Ground-state bootstrap of a tetrahedron of quartic oscillators

On the whole of ℝ⁴, with ħ = 1, H = ½(p_x² + p_y² + p_z² + p_w²) + V and
  V = 0.5(x² + y² + z² + w²) + 0.25(x⁴ + y⁴ + z⁴ + w⁴) + 0.5(x²w² + x²y² + x²z² + y²w² + y²z² + z²w²).
Bound the ground energy E₀ on both sides.

Bounds, including derived ones, are rounded outwards (lower ones down, upper ones up). Widths, growth factors and percentages come from the printed numbers, and keep two significant digits.

Expanded, V = 0.25x⁴ + 0.5x²y² + 0.5x²z² + 0.5x²w² + 0.25y⁴ + 0.5y²z² + 0.5y²w² + 0.25z⁴ + 0.5z²w² + 0.25w⁴ + 0.5x² + 0.5y² + 0.5z² + 0.5w². The ground state is invariant under w → −w, z → −z, y → −y, x → −x, (z, w) → (w, z), (y, z) → (z, y) and (x, y) → (y, x). The partial derivatives of V are
  V_x = x³ + xy² + xz² + xw² + x
  V_y = x²y + y³ + yz² + yw² + y
  V_z = x²z + y²z + z³ + zw² + z
  V_w = x²w + y²w + z²w + w³ + w
Stationarity, ⟨[H, O]⟩ = 0, gives
  O = xp_x: ⟨p_x²⟩ = ⟨x⁴⟩ + ⟨x²y²⟩ + ⟨x²z²⟩ + ⟨x²w²⟩ + ⟨x²⟩
So E₀ = ⟨ε⟩, with ε = 0.75x⁴ + 1.5x²y² + 1.5x²z² + 1.5x²w² + 0.75y⁴ + 1.5y²z² + 1.5y²w² + 0.75z⁴ + 1.5z²w² + 0.75w⁴ + x² + y² + z² + w².

Every state has ⟨O†O⟩ ≥ 0, and the ground state also has ⟨O†[H, O]⟩ ≥ 0, as O cannot lower its energy. For O = ∂_x + W, with a polynomial W, these are ⟨P⟩ ≥ 0 and ⟨N⟩ ≥ 0, where
  P = xV_x + W² − W_x, N = ½V_xx − 2WV_x + 0.5|∇W|², and likewise in the other variables.

From below:
  O = ∂_x + 1.5x: P₁ = x⁴ + x²y² + x²z² + x²w² + 3.25x² − 1.5
  O = ∂_y + 1.5y: P₂ = x²y² + y⁴ + y²z² + y²w² + 3.25y² − 1.5
  O = ∂_z + 1.5z: P₃ = x²z² + y²z² + z⁴ + z²w² + 3.25z² − 1.5
  O = ∂_w + 1.5w: P₄ = x²w² + y²w² + z²w² + w⁴ + 3.25w² − 1.5
  ε − 0.5P₁ − 0.5P₂ − 0.5P₃ − 0.5P₄ = 0.25x⁴ + 0.5x²y² + 0.5x²z² + 0.5x²w² + 0.25y⁴ + 0.5y²z² + 0.5y²w² + 0.25z⁴ + 0.5z²w² + 0.25w⁴ − 0.625x² − 0.625y² − 0.625z² − 0.625w² + 3
This equals 2.6 + vᵀGv, where the positive pivots of G's Gaussian elimination show that it is a sum of squares:
  v = (x² + y² + z² + w², 1), G = [0.25, −0.3125; −0.3125, 0.4], pivots ≈ 0.25, 0.0094
Hence E₀ ≥ 2.6.

From above:
  O = ∂_x + 1.8x: N₅ = −3.6x⁴ − 3.6x²y² − 3.6x²z² − 3.6x²w² − 2.1x² + 0.5y² + 0.5z² + 0.5w² + 2.12
  O = ∂_y + 1.8y: N₆ = −3.6x²y² − 3.6y⁴ − 3.6y²z² − 3.6y²w² + 0.5x² − 2.1y² + 0.5z² + 0.5w² + 2.12
  O = ∂_z + 1.8z: N₇ = −3.6x²z² − 3.6y²z² − 3.6z⁴ − 3.6z²w² + 0.5x² + 0.5y² − 2.1z² + 0.5w² + 2.12
  O = ∂_w + 1.8w: N₈ = −3.6x²w² − 3.6y²w² − 3.6z²w² − 3.6w⁴ + 0.5x² + 0.5y² + 0.5z² − 2.1w² + 2.12
  −ε − 0.3N₅ − 0.3N₆ − 0.3N₇ − 0.3N₈ = 0.33x⁴ + 0.66x²y² + 0.66x²z² + 0.66x²w² + 0.33y⁴ + 0.66y²z² + 0.66y²w² + 0.33z⁴ + 0.66z²w² + 0.33w⁴ − 0.82x² − 0.82y² − 0.82z² − 0.82w² − 2.544
This equals −3.06 + vᵀGv:
  v = (x² + y² + z² + w², 1), G = [0.33, −0.41; −0.41, 0.516], pivots ≈ 0.33, 0.0066
Hence E₀ ≤ 3.06.

Give weight 1 to x, y, z and w and weight 2 to each momentum. Both conditions, for all O up to a total weight, and stationarity, for products of two such O, form a semidefinite program in the moments. Its least and greatest ⟨H⟩ bound E₀, and its duals are checked exactly. The width between the bounds is relative to the zero-point energy, E₀ − min V ≈ 2.80.

constraints | free moments | lower | upper | width | seconds
⟨V⟩ with position moments only | 3 | 0 | none | — | 0.05
weight 2, without ⟨O†[H, O]⟩ ≥ 0 | 3 | 2.61 | none | — | 0.2
weight 2 (19 operators) | 3 | 2.61 | 3.04 | 0.15 | 0.1
weight 3 (55 operators) | 7 | 2.79431 | 2.813 | 0.0067 | 0.7
weight 4 (140 operators) | 14 | 2.79501217 | 2.79513 | 4.2×10⁻⁵ | 3
weight 5 (316 operators) | 25 | 2.79501224 | 2.79501226 | 7.1×10⁻⁹ | 5

Trial states give E₀ ≤ 2.8007 (Hartree product) and E₀ ≤ 2.79501225 (15 oscillator states a variable). The bootstrap's upper bound passes the first at weight 4.

With constraints left out at weight 4, and a looser tolerance that alone can cost up to 3×10⁻⁸, each bound's distance from the opposite end of the best interval, [2.79501224, 2.79501225], grows by the factor in brackets:

restriction | lower | upper
momenta appear in no product | 2.7905 (×56000) | 3.04 (×2100)
no product of two momenta | 2.794995 (×220) | 2.79513 (×1.0)
no O above weight 2 mixes three variables | 2.79501212 (×1.6) | 2.79513 (×1.0)
⟨O†O⟩ only without momenta | 2.35 (×5.6×10⁶) | 2.8063 (×96)
⟨O†O⟩ only to weight 3 | 2.79474 (×3400) | 2.7971 (×18)

The same constraints bound other means. The further columns are uncertified.

mean of | certified at weight 4 | a loose optimum at weight 2, without ⟨O†[H, O]⟩ ≥ 0 | Hartree product state
x² | [0.30260, 0.30270] | 0.3286 | 0.30
x²y² | [0.08801, 0.08804] | 0.036 | 0.091
x⁴ | [0.26403, 0.26412] | 0.3240 | 0.26
p_x² | [0.83077, 0.83084] | 0.76 | 0.83

The loose optimum has ⟨x⁴⟩/⟨x²⟩² = 3.00, while the true ratio is in [2.881, 2.885]. The covariance of x² and y² is in [−0.003618, −0.003526], so they are anticorrelated. A Gaussian with variances 0.3, 0.3, 0.3 and 0.3 gives E₀ ≤ 2.8067, above the best upper bound by 0.42% of the zero-point energy.